Closed-walk bounds for the Γ-matrix Kitaev model on the simplex-decorated square lattice, K = (3, 2, 1)

Spins 3/2, each with five anticommuting Hermitian matrices Γ that square to 1, sit on the infinite square lattice with every site replaced by a fully connected group of sites, one for each of its bonds. Its 2D cell has four sites (A1 to A4), and A2(0,−1) is A2 shifted by (0,−1) cells. Each cell's eight bonds form three symmetry classes:
class 1, K₁ = 3: A1–A3, A1–A4, A2–A3, A2–A4 (making squares)
class 2, K₂ = 2: A1–A2, A3–A4 (making dimers)
class 3, K₃ = 1: A1–A2(0,−1), A3–A4(1,0) (making dimers)
A site uses a different Γ for each of its bonds in H = Σ K ΓᵢΓⱼ. Bound the ground-state energy per site, e, without assuming a flux sector.

Bounds are rounded outwards (lower ones down, upper ones up), and any percentage after “over” down. Gaps come from the printed bounds.

Kitaev's mapping turns H into free Majorana fermions with conserved bond signs uᵢⱼ = −uⱼᵢ = ±1. For the best signs, e = −⟨|ε|⟩/2, averaged over the eigenvalues ε of Mᵢⱼ = iKuᵢⱼ. Row sums show |ε| ≤ 9. The moments μₙ = ⟨εⁿ⟩ count closed walks, and odd loops cancel against their reverses. Let w₁, w₂, w₃ be the mean product of iu around these loops, from −1 (π flux) to 1:
w₁: A1–A3–A2–A4, one square a cell
w₂: A1–A2–A4–A3, two squares a cell
w₃: A1–A3–A4(1,0)–A1(1,0)–A2(1,−1)–A4(1,−1)–A3(0,−1)–A2(0,−1), one octagon a cell
With ΣK² = 23 at A1,
  μ₂ = 23
  μ₄ = 879 + 162w₁ + 144w₂
  μ₆ = 37235 + 11664w₁ + 10368w₂
  μ₈ = 1662817 + 676512w₁ + 563904w₂ + 324w₃

Cauchy–Schwarz gives e ≥ −√μ₂/2 ≥ −2.3980. An even polynomial that touches t = |ε| from above at 4 and 5 uses more:
  40400 + 6141t² − 102t⁴ + t⁶ − 29160t = (t − 4)²(t − 5)²(101 + 18t + t²) ≥ 0.
Averaging gives 29160⟨|ε|⟩ ≤ 129220 − 4860w₁ − 4320w₂, which is at most 138400, at w₁ = −1 and w₂ = −1. So e ≥ −1730/729 > −2.3732.

For a trial sector, take u = 1 along each bond as listed, but −1 on A1–A4 and A3–A4, repeated in every cell. Then w₁ = −1, w₂ = −1 and w₃ = −1, and this sector has μ₄ = 573 and μ₆ = 15203. Hölder's inequality gives e ≤ −√(μ₂³/μ₄)/2 ≤ −2.3040, and polynomials under |ε| of degree 8, 12 and 60 give −2.3703, −2.3719 and −2.3720. An uncertified band sum is −2.3721.

Any even polynomial above |ε| on [0, 9] bounds e from below once every loop is given its worst flux. A linear program picks one of each degree, and Sturm's theorem checks it. The last two columns describe the uncertified optimum, and like the gap they use the loop relations.
degree | loop types | e ≥ | with loop relations | relative gap to −2.3720 | touches at t | w₁, w₂, w₃
2 | 0 | −2.3980 | −2.3980 | 1.1% | 4.8 | –
4 | 2 | −2.3857 | −2.3857 | 0.58% | 4.7, 9.0 | −1, −1
6 | 2 | −2.3724 | −2.3724 | 0.017% | 4.0, 5.4 | −1, −1
8 | 3 | −2.3723 | −2.3723 | 0.013% | 4.0, 5.4, 9.0 | −1, −1, −1
10 | 14 | −2.3723 | −2.3721 | 0.0042% | 3.9, 4.8, 5.5 | −1, −1, −1
12 | 40 | −2.3723 | −2.3721 | 0.0042% | 3.9, 4.7, 4.8, 5.5, 9.0 | −1, −1, −1
14 | 113 | −2.3723 | −2.3721 | 0.0042% | 3.8, 3.9, 4.3, 4.4, 5.1, 5.2, 5.6 | −1, −1, −1
The 3332 loop relations at degree 14 are among the linear inequalities that follow when two loops' signs fix that of a third.

The best lower bound is the table's entry for degree 10 with loop relations, from a separate polynomial that isn't printed. So −2.3721 ≤ e ≤ −2.3720. At degree 14 with the loop relations, w₁ ≥ −0.99 would force e ≥ −2.3701, so over 99% of those squares have π flux; and w₂ ≥ −0.99 would force e ≥ −2.3711, so over 99% of those squares have π flux; and w₃ ≥ 0.61 would force e ≥ −2.3719, so over 19% of those octagons have π flux.